How low can the lattice energy of rigid-ion AgLiS be, over all crystal structures?

Ions are modelled as classical hard spheres with central point charges: Ag⁺ of radius 1.15 Å, Li⁺ of radius 0.75 Å and S²⁻ of radius 1.85 Å. Two ions that don't overlap have the energy Z_i Z_j/r, with r in Å, so the unit is e²/(4πε₀ Å), about 14.4 eV. The radii only define a model, which needn't reproduce a real compound. Bound E₀, the infimum of the Ewald energy per formula unit over all periodic arrangements with the composition AgLiS, at any density and with any cell.

Bounds are rounded outwards (lower ones down, upper ones up), and the separate crystals' energies up. Gaps come from the printed bounds, as does the final percentage saved, which is rounded up.

Onsager spreads each charge over its ion's surface. By Newton's theorem no pair energy changes, and the total with the self-energies Z²/(2R) is a nonnegative field energy. So E₀ ≥ −(1/1.15 + 1/0.75 + 4/1.85)/2 ≈ −(0.8696 + 1.3333 + 2.1622)/2 ≥ −2.183. Shells of like sign may overlap, since that only lowers their repulsion. So the cations' shells can grow by δ if the anions' shrink by δ. The best δ solves 1/(1.15 + δ)² + 1/(0.75 + δ)² = 4/(1.85 − δ)², and δ = 0.24 gives E₀ ≥ −(1/1.39 + 1/0.99 + 4/1.61)/2 ≈ −(0.7194 + 1.0101 + 2.4845)/2 ≥ −2.107.

The contact distances are Ag–Ag 2.3, Ag–Li 1.9, Ag–S 3, Li–Li 1.5, Li–S 2.6, S–S 3.7, and the radius ratios are 0.62 and 0.41. Each structure type (or its antitype) below has its free parameters tuned within a range and is shrunk until ions touch. Only the nearest shells are listed.
type | S around Ag | S around Li | touching, to 0.5% | volume (Å³) | E, at most
PbFCl (c/a = 1.8) | 5 at 3.00, 1 at 4.23 | 4 at 2.60, 8 at 4.80 | Ag–S, Li–S | 58.8 | −1.8144
half-Heusler | 4 at 3.00, 12 at 5.74 | 4 at 3.00, 12 at 5.74 | Ag–S | 83.1 | −1.6795
The first is P4/nmm (origin choice 1) with a = 4.031 and c/a = 1.795, S at (0, 1/2, 0.227), Li at (0, 0, 0), Ag at (0, 1/2, 0.642). Separate crystals, (1/2) Ag₂S (fluorite type, −1.6795 each) + (1/2) Li₂S (fluorite type, −1.9379 each), give −1.8087.
The PbFCl type lies 0.2926 above the better smearing bound. No shells overlap in it, so all of that is field energy.

More generally, replace each pair energy by a smooth h_ij(r) that is no larger beyond contact. If the matrix of Fourier transforms ĥ_ij(k) is positive semidefinite, the sum of h over all pairs and self-pairs is a sum of squares over k, so E₀ ≥ −[h_AgAg(0) + h_LiLi(0) + h_SS(0)]/2. A semidefinite program takes h_ij as a Gaussian-smoothed pair energy plus a polynomial in r² times a Gaussian, and interval arithmetic verifies it. Its dual is the relaxed optimum, a set of neighbour shells (uncertified, and counted only above 0.02 neighbours) that no crystal need have. Gaps are relative to the best lattice energy found.
method | S touching Ag | S touching Li | h_AgAg(0), h_LiLi(0), h_SS(0) | lower bound | gap | seconds (per Gaussian width)
ionic radii | – | – | 0.870, 1.333, 2.162 | −2.183 | 20% | –
shifted radii | – | – | 0.719, 1.010, 2.484 | −2.107 | 16% | –
degree 3 | 4.51 | 8.06 | 0.617, 0.903, 2.373 | −1.947 | 7.3% | 1.6
degree 7 | 4.43 | 6.59 | 0.628, 0.883, 2.277 | −1.8940 | 4.4% | 2.3
degree 15 | 4.38 | 6.37 | 0.6277, 0.8824, 2.2690 | −1.8896 | 4.1% | 4.3
degree 23 | 4.37 | 6.37 | 0.628, 0.882, 2.269 | −1.8895 | 4.1% | 8.4
So −1.8895 ≤ E₀ ≤ −1.8144.

nearest shells | relaxed optimum | PbFCl type
Ag around Ag | 0.44 at 3.73, 6.56 at 5.31 | 4 at 3.51, 4 at 4.03
Li around Ag | 5.83 at 3.16, 8.77 at 4.79 | 4 at 3.28, 4 at 5.06
S around Ag | 4.37 at 3.00, 9.82 at 5.39 | 5 at 3.00, 1 at 4.23
Li around Li | 5.12 at 2.61, 12.8 at 4.30 | 4 at 2.85, 4 at 4.03
S around Li | 6.37 at 2.60, 15.1 at 4.89 | 4 at 2.60, 8 at 4.80
S around S | 12.2 at 4.05, 7.03 at 5.85 | 4 at 4.03, 4 at 4.35
Without the hard cores between like charges, the gap grows by less than a hundredth of itself.

So forming AgLiS from the separate crystals above can save at most 4.5% of their lattice energy.